Consistent marginals for the spin-(1, ½) Heisenberg chain with a field along x and a Dzyaloshinskii–Moriya term

Each cell n ∈ ℤ has spins aₙ and bₙ of lengths 1 and ½ (ħ = 1), and

H = Σₙ [aₙ·bₙ + bₙ·aₙ₊₁ − aˣₙ − bˣₙ + 0.5 (aᶻₙbˣₙ − aˣₙbᶻₙ + bᶻₙaˣₙ₊₁ − bˣₙaᶻₙ₊₁)].

Bound the ground-state energy per cell, e, by requiring a cluster's density matrix to look translation invariant.

Gaps and percentages come from the printed, rounded numbers, unless stated otherwise.

On the consecutive sites a₁, b₁, a₂, sharing each term equally among its copies gives

K = a₁·b₁ + b₁·a₂ − (1/2) (aˣ₁ + aˣ₂) − bˣ₁ + (1/2) (aᶻ₁bˣ₁ − aˣ₁bᶻ₁ + bᶻ₁aˣ₂ − bˣ₁aᶻ₂),

whose translates add up to H. The lowest of the 18 levels of K is −2.1925. So e ≥ −2.1925 (bounds are verified and rounded outwards). Averaged over translations, the true state has the same reduced density matrix (marginal) on a₁ and a₂, and minimizing ⟨K⟩ under that condition raises the bound to −2.1181. To see what matters, each row below requires one more operator to have the same mean on all its copies in the cluster. Each was picked for its gain and simplicity, from up to 13 tried at that step. Any last rows that gained almost nothing are left out.

operator | copies' means in the previous optimal density matrix | e ≥ | part of the full gain so far
aᶻₙ | 0.21, −0.21 | −2.1448 | 64%

The multipliers of these conditions add terms that cancel between translates. Rounded, they give the certificate

K′ = a₁·b₁ + b₁·a₂ − 0.5 aˣ₁ − 0.5 aˣ₂ − bˣ₁ + 0.5 (aᶻ₁bˣ₁ − aˣ₁bᶻ₁) + 0.5 (bᶻ₁aˣ₂ − bˣ₁aᶻ₂) + 0.25 aᶻ₁ − 0.25 aᶻ₂.

The lowest of the 18 levels of K′ is −2.14575. So e ≥ −2.1458. The last row's −2.1448 uses the multipliers before rounding, and the full −2.1181 uses all the conditions, in separate certificates.

On a₁…b₂, equal shares give −2.303, and equal marginals on a₁b₁ and a₂b₂ give −2.023.

operator | copies' means in the previous optimal density matrix | e ≥ | part of the full gain so far | lost if only this row is dropped (from unrounded values)
aˣₙ | 0.96, 0.45 | −2.189 | 41% | 15%
bᶻₙ | −0.06, 0.41 | −2.071 | 83% | 5%
aᶻₙ | 0.31, −0.03 | −2.053 | 89% | 4%
bˣₙ | −0.18, −0.09 | −2.050 | 90% | 1%
aₙ·bₙ | −0.709, −0.760 | −2.047 | 91% | 2%
aᶻₙbˣₙ | −0.043, −0.099 | −2.043 | 93% | 2%
(aˣₙ)²bᶻₙ | 0.048, 0.029 | −2.041 | 94% | 0.9%

Rounded, the multipliers of these conditions give

K″ = 0.6 a₁·b₁ + 0.4 a₂·b₂ + b₁·a₂ − 0.2 aˣ₁ − 0.8 aˣ₂ − 0.6 bˣ₁ − 0.4 bˣ₂ + 0.25 (aᶻ₁bˣ₁ − aˣ₁bᶻ₁) + 0.25 (aᶻ₂bˣ₂ − aˣ₂bᶻ₂) + 0.5 (bᶻ₁aˣ₂ − bˣ₁aᶻ₂) − 0.5 bᶻ₁ + 0.5 bᶻ₂ + 0.1 aᶻ₁ − 0.1 aᶻ₂ + 0.2 aᶻ₁bˣ₁ − 0.2 aᶻ₂bˣ₂ + 0.2 (aˣ₁)²bᶻ₁ − 0.2 (aˣ₂)²bᶻ₂.

The lowest of the 36 levels of K″ is −2.0469. So e ≥ −2.047. The last row's −2.041 uses the multipliers before rounding, and the full −2.023 uses all the conditions, in separate certificates.

Matrix-product states of bond dimension χ give e ≤ −1.965 (χ = 2), −1.9757 (χ = 4) and −1.9761 (χ = 8 to 32). The best product state found has −1.5000, so the correlation energy is about 0.4761. The table's three lower bounds impose no condition, equal means for the terms of H, and equal marginals. The gap from the third to −1.9761 is given relative to the correlation energy.

best cluster tried of each length | states | no condition | terms of H | marginals | gap | time
a₁b₁a₂ | 18 | −2.1925 | −2.1925 | −2.1181 | 30% | 0.01 s
a₁…b₂ | 36 | −2.303 | −2.123 | −2.023 | 9.9% | 0.02 s
a₁…a₃ | 108 | −2.110 | −2.087 | −1.9855 | 2.0% | 0.1 s
a₁…b₃ | 216 | −2.190 | −2.058 | −1.9828 | 1.4% | 0.8 s

Hence −1.9828 ≤ e ≤ −1.9761. The lower bound comes from the marginals on a₁…b₃, by a separate certificate that is not printed. On a₁…b₃, operators outside H close 92% of the gap left at −2.058.

uncertified mean (a selection) | optimum on 3 spins | on 6 | trial state
aₙ·bₙ | −0.740 | −0.722 | −0.717
bₙ·aₙ₊₁ | −0.740 | −0.722 | −0.717
aˣₙ | 0.862 | 0.744 | 0.751
bˣₙ | −0.224 | −0.251 | −0.260
aᶻₙbˣₙ − aˣₙbᶻₙ | 0.000 | −0.046 | −0.051
bᶻₙaˣₙ₊₁ − bˣₙaᶻₙ₊₁ | 0.000 | −0.046 | −0.051

The optimum has entropy under 0.01 bits on a₁b₁a₂ but 0.58 on a₁, a drop that no translation-invariant state can have. On a₁…b₃ the drop is 1.1 bits.

With coefficient g on O = aᶻₙbˣₙ − aˣₙbᶻₙ + bᶻₙaˣₙ₊₁ − bˣₙaᶻₙ₊₁, equal marginals within a₁…a₃ and freshly optimized trial states with χ ≤ 16 give:

g | e ≥ | e ≤ | product state | gap | ⟨O⟩ at the optimum | in the trial state
0.25 | −1.9689 | −1.9589 | −1.5000 | 2.2% | −0.038 | −0.041
0.5 | −1.9855 | −1.9761 | −1.5000 | 2.0% | −0.104 | −0.102
0.75 | −2.027 | −2.014 | −1.519 | 2.6% | −0.245 | −0.217
1 | −2.136 | −2.099 | −1.636 | 8.0% | −0.551 | −0.481
1.5 | −2.493 | −2.465 | −1.976 | 5.7% | −0.937 | −0.901